At which order in the interaction does each density-matrix bound fail? Tropone (C₇H₆O), (8e, 8o)

The model geometry is planar C2v, with these bond lengths in Å: C1–O 1.23; C1–C2, C1–C7 1.46; C2–C3, C6–C7 1.35; C3–C4, C5–C6 1.42; C4–C5 1.36; C2–H1, C7–H6 1.08; C3–H2, C6–H5 1.08; C4–H3, C5–H4 1.08. Angles: C7–C1–C2 121°, C3–C2–C1 131°, H1–C2–C1 111°, H2–C3–C2 116°, H3–C4–C3 115°. H is the Coulomb Hamiltonian of 8 electrons in the 8 active orbitals of a ¹A₁ CASSCF/6-31G solution, with 24 inner orbitals (14 a₁, 10 b₂) kept full. The orbitals listed are the canonical Hartree–Fock orbitals of this H. This finite model is defined by its integrals in double precision, and its lower bounds say nothing about the continuum.

Orbitals (C2v labels; main atomic weights):
1 (b₁): π(C–O, C–C); C1 2p 31%, O 2p 26%, C2/C7 2p 21%
2 (b₁): π(C–O, C–C); C4/C5 2p 48%, C1/C3/C6 2p 29%
3 (a₂): π(C2–C3, C6–C7); C3/C6 2p 54%, C2/C7 2p 40%
4 (b₁): mixed π; C2/C7 2p 36%, C4/C5 2p 34%
5 (a₂): mixed π; C2/C7 2p 46%, C4/C5 2p 42%
6 (b₁): π*(C–O, C–C); C3/C6 2p 45%, C1 2p 19%, O 2p 19%
7 (a₂): π*(C–C); C4/C5 2p 51%, C3/C6 2p 34%
8 (b₁): π*(C–O, C–C); C1 2p 39%, C2/C7 2p 32%

The determinant Φ with occupations |22220000⟩ lies at −343.2486 hartree. E is H's lowest singlet eigenvalue, in millihartree (mEh) from there, and −E will be called the correlation energy. Now let F be Φ's Fock operator and H(λ) = F + λ(H − F), with integrals again in double precision. E(λ) is its lowest singlet eigenvalue minus ⟨Φ|H(λ)|Φ⟩. How do the lower bounds on E(λ)/λ² depend on λ?

Energy bounds are rounded outwards (lower ones down, upper ones up). The gaps and percentages that follow come from the printed numbers.

⟨H⟩ is linear in the one- and two-electron density matrices (the moments), so its minimum under conditions that every state obeys is a lower bound, here certified in interval arithmetic. The minimizing moments are called the optimum. With annihilators a, occupations n = a†a and their total N, ⟨B†B⟩ ≥ 0 for any linear combination B of monomials aa (D), a†a† (Q) or a†a (G). For aaa (T1) or a†aa (T2), the three-electron terms cancel in ⟨B†B + BB†⟩ ≥ 0. The moments are spin-invariant, and obey the sum rules ⟨X(N − 8)⟩ = ⟨XS_z⟩ = 0 for X = 1 or a†a.

The orbital energies are −553, −475, −408, −312, 79, 134, 353, 409 mEh. As λ → 0, E/λ² tends to the MP2 energy. In it, moving electrons i,j → a,b gives −c(x² + y² − xy)/Δ, with the repulsion integrals x = (i,a|j,b) and y = (i,b|j,a), the rise Δ in orbital energies, and c = 1, 2 or 4 orderings of the indices. The largest terms are:
3,4 → 5,6: (3,5|4,6) = 40 and (3,6|4,5) = 4, so −4×(40² + 4² − 40×4)/933 = −6.2
4,4 → 6,6: (4,6|4,6) = 62, so −62²/892 = −4.3
1,2 → 6,8: (1,6|2,8) = 42 and (1,8|2,6) = 36, so −4×(42² + 36² − 42×36)/1571 = −3.9
2,4 → 5,7: (2,5|4,7) = 39 and (2,7|4,5) = 23, so −4×(39² + 23² − 39×23)/1219 = −3.8
3,3 → 5,5: (3,5|3,5) = 58, so −58²/974 = −3.5
4,4 → 5,5: (4,5|4,5) = 50, so −50²/782 = −3.2
1,4 → 6,8: (1,6|4,8) = 33 and (1,8|4,6) = 24, so −4×(33² + 24² − 33×24)/1408 = −2.5
From unrounded integrals, all terms add up to −69.95 (uncertified).

Bounds on E/λ², from above by the numerically exact full-CI state Ψ, with each gap as a share of that correlation energy. Pauli caps each spin orbital at one electron, and – was not solved. At λ = 2, the lowest state is no longer one that resembles Φ.
λ | weight of Φ | upper | D+Pauli | DQ | DG | DQG | DQG+T1 | DQG+T1+T2
1/32 | 0.99994 | −70.88 | −66397 (93575%) | −259.2 (266%) | −81.69 (15%) | −79.59 (12%) | −73.18 (3.2%) | –
1/16 | 0.99976 | −71.84 | −33322 (46284%) | −257.5 (258%) | −82.80 (15%) | −80.67 (12%) | −74.14 (3.2%) | –
1/8 | 0.9990 | −73.8550 | −16775 (22613%) | −254.2 (244%) | −85.15 (15%) | −82.93 (12%) | −76.17 (3.1%) | −73.8570 (0.0027%)
1/4 | 0.9954 | −78.2756 | −8487 (10742%) | −248.5 (217%) | −90.40 (15%) | −87.92 (12%) | −80.69 (3.1%) | −78.2860 (0.013%)
1/2 | 0.9761 | −89.1486 | −4328 (4755%) | −240.8 (170%) | −103.54 (16%) | −100.33 (13%) | −92.04 (3.2%) | −89.2158 (0.075%)
1 | 0.814 | −125.437 | −2251 (1695%) | −1056 (742%) | −147.1 (17%) | −141.42 (13%) | −130.86 (4.3%) | −126.089 (0.52%)
2 | 0.000 | −297.755 | −1453 (388%) | −1209 (306%) | −305.35 (2.6%) | −302.87 (1.7%) | −298.881 (0.38%) | −298.108 (0.12%)
−1/2 | 0.9899 | −57.9730 | −5998 (10246%) | −378 (552%) | −67.46 (16%) | −65.88 (14%) | −60.66 (4.6%) | −58.0107 (0.065%)
−1 | 0.970 | −49.7552 | −3484 (6902%) | −2012 (3944%) | −59.63 (20%) | −58.32 (17%) | −53.49 (7.5%) | −49.9454 (0.38%)
seconds at λ = 1 | – | – | 0.2 | 0.2 | 0.2 | 0.3 | 0.7 | 5.0

If a gap in E goes as λᵖ, then doubling λ multiplies the gap in E/λ² by 2ᵖ⁻².
conditions | λ | p
D+Pauli | 1/32 to 1/16 | 2 + log₂(33250.16/66326.12) = 1.0
DQ | 1/32 to 1/16 | 2 + log₂(185.66/188.32) = 2.0
DG | 1/32 to 1/16 | 2 + log₂(10.96/10.81) = 2.0
DQG | 1/32 to 1/16 | 2 + log₂(8.83/8.71) = 2.0
DQG+T1 | 1/32 to 1/16 | 2 + log₂(2.30/2.30) = 2.0
DQG+T1+T2 | 1/8 to 1/4 | 2 + log₂(0.0104/0.0020) = 4.4
To judge by these couplings: D+Pauli fails already at first order; DQ, DG, DQG and DQG+T1 get the second-order (MP2) term wrong; DQG+T1+T2 has an error that falls much faster than λ².

An eigenvalue is the least value of a condition's mean square over B with coefficients of norm 1. These are uncertified, like the moments below (– if above −10⁻⁵).
λ | 1/8 | 1/4 | 1/2 | 1 | 2 | −1/2 | −1
G at the DQ optimum | −0.010 | −0.038 | −0.14 | −3.0 | −3.0 | −0.28 | −3.0
T1 at the DQG optimum | −0.00009 | −0.00041 | −0.0022 | −0.018 | −0.10 | −0.0010 | −0.0038
T2 at the DQG optimum | −0.00020 | −0.00091 | −0.0045 | −0.029 | −0.14 | −0.0021 | −0.0067

At λ = 1/4, the DQ optimum violates G, for example on orbitals 6, 8 [π*(C–O, C–C)]. Take B₁ = a†₈↑a₆↓ and B₂ = a†₆↑a₈↓.
rounded mean of | Ψ | DQ
B₁†B₁ = n₆↓(1−n₈↑) = n₆↓ − n₆↓n₈↑ | 0.0013 | −0.0003
B₂†B₂ = (1−n₆↑)n₈↓ = n₈↓ − n₆↑n₈↓ | 0.0004 | −0.0008
B₁†B₂ = a†₆↓a₈↑a†₆↑a₈↓ = −a†₆↑a†₆↓a₈↓a₈↑ | −0.0004 | −0.0030
The last column's −0.0008 for B₂ is already impossible, and the cross term makes it worse. For B = B₁ + B₂, ⟨B†B⟩ = −0.0003 − 0.0008 − 2×0.0030 = −0.0071, against 0.0009 in Ψ.

At λ = 1/4, the DQG optimum violates T1, for example on orbitals 1 [π(C–O, C–C)], 5 [mixed π] and 8 [π*(C–O, C–C)]. For B = a₈↑a₅↑a₁↓ (braces are anticommutators), {B†, B} = n₁↓n₅↑n₈↑ + (1−n₁↓)(1−n₅↑)(1−n₈↑) = 1 − n₁↓ − n₅↑ − n₈↑ + n₁↓n₅↑ + n₁↓n₈↑ + n₅↑n₈↑ has the mean 0.00037 in Ψ, but −0.00007 in that optimum.

At λ = 1/4, the DQG optimum violates T2, for example on orbitals 5 [mixed π], 7 [π*(C–C)] and 8 [π*(C–O, C–C)]. Take B₁ = a†₅↓a₈↑a₇↑ and B₂ = a†₇↓a₈↑a₅↑.
rounded mean of | Ψ | DQG
{B₁†, B₁} = (1−n₅↓)n₇↑n₈↑ + n₅↓(1−n₇↑)(1−n₈↑) = n₅↓ − n₅↓n₇↑ − n₅↓n₈↑ + n₇↑n₈↑ | 0.00128 | 0.00140
{B₂†, B₂} = n₅↑(1−n₇↓)n₈↑ + (1−n₅↑)n₇↓(1−n₈↑) | 0.00035 | −0.00001
{B₁†, B₂} = −[n₈↑ + (1−n₈↑)]a†₇↑a†₇↓a₅↓a₅↑ = −a†₇↑a†₇↓a₅↓a₅↑ | −0.00042 | −0.00047
The last column's −0.00001 for B₂ is already impossible, and the cross term makes it worse. For B = B₁ + 2B₂, ⟨B†B + BB†⟩ = 0.00140 − 4×0.00001 − 4×0.00047 = −0.00052, against 0.00100 in Ψ.

At λ = 2, the DQ optimum violates G, for example on orbitals 1 [π(C–O, C–C)], 3 [π(C2–C3, C6–C7)], 7 [π*(C–C)] and 8 [π*(C–O, C–C)]. Take B₁ = a†₁↑a₈↑ and B₂ = a†₃↓a₇↓.
rounded mean of | Ψ | DQ
B₁†B₁ = (1−n₁↑)n₈↑ = n₈↑ − n₁↑n₈↑ | 0.125 | 0.203
B₂†B₂ = (1−n₃↓)n₇↓ = n₇↓ − n₃↓n₇↓ | 0.175 | −0.093
B₁†B₂ = a†₈↑a₁↑a†₃↓a₇↓ = −a†₃↓a†₈↑a₇↓a₁↑ | −0.003 | −0.889
The last column's −0.093 for B₂ is already impossible, and the cross term makes it worse. For B = B₁ + B₂, ⟨B†B⟩ = 0.203 − 0.093 − 2×0.889 = −1.668, against 0.294 in Ψ.

At λ = −1, the DG optimum violates Q, for example on orbitals 2 [π(C–O, C–C)], 3 [π(C2–C3, C6–C7)], 5 [mixed π] and 6 [π*(C–O, C–C)]. Take B₁ = a†₆↑a†₆↓, B₂ = a†₅↑a†₅↓, B₃ = a†₃↑a†₃↓ and B₄ = a†₂↑a†₂↓.
rounded mean of | Ψ | DG
B₁†B₁ = (1−n₆↑)(1−n₆↓) = 1 − n₆↑ − n₆↓ + n₆↑n₆↓ | 0.9840 | 0.9836
B₂†B₂ = (1−n₅↑)(1−n₅↓) = 1 − n₅↑ − n₅↓ + n₅↑n₅↓ | 0.9855 | 0.9827
B₃†B₃ = (1−n₃↑)(1−n₃↓) = 1 − n₃↑ − n₃↓ + n₃↑n₃↓ | 0.0042 | 0.0060
B₄†B₄ = (1−n₂↑)(1−n₂↓) = 1 − n₂↑ − n₂↓ + n₂↑n₂↓ | 0.0028 | 0.0057
B₁†B₂ = a₆↓a₆↑a†₅↑a†₅↓ = a†₅↑a†₅↓a₆↓a₆↑ | 0.0043 | 0.0053
B₁†B₃ = a₆↓a₆↑a†₃↑a†₃↓ = a†₃↑a†₃↓a₆↓a₆↑ | 0.0309 | 0.0392
B₁†B₄ = a₆↓a₆↑a†₂↑a†₂↓ = a†₂↑a†₂↓a₆↓a₆↑ | 0.0313 | 0.0463
B₂†B₃ = a₅↓a₅↑a†₃↑a†₃↓ = a†₃↑a†₃↓a₅↓a₅↑ | 0.0457 | 0.0556
B₂†B₄ = a₅↓a₅↑a†₂↑a†₂↓ = a†₂↑a†₂↓a₅↓a₅↑ | 0.0301 | 0.0334
B₃†B₄ = a₃↓a₃↑a†₂↑a†₂↓ = a†₂↑a†₂↓a₃↓a₃↑ | 0.0026 | 0.0001
For B = B₁ + B₂ − 10B₃ − 9B₄, the last column gives ⟨B†B⟩ = 0.9836 + 0.9827 + 100×0.0060 + 81×0.0057 + 2×0.0053 − 20×0.0392 − 18×0.0463 − 20×0.0556 − 18×0.0334 + 180×0.0001 = −0.2740, against 0.4557 in Ψ.

The DQ gap is 43 times the DG gap with repulsion (λ = 1), and 199 times it with attraction (λ = −1).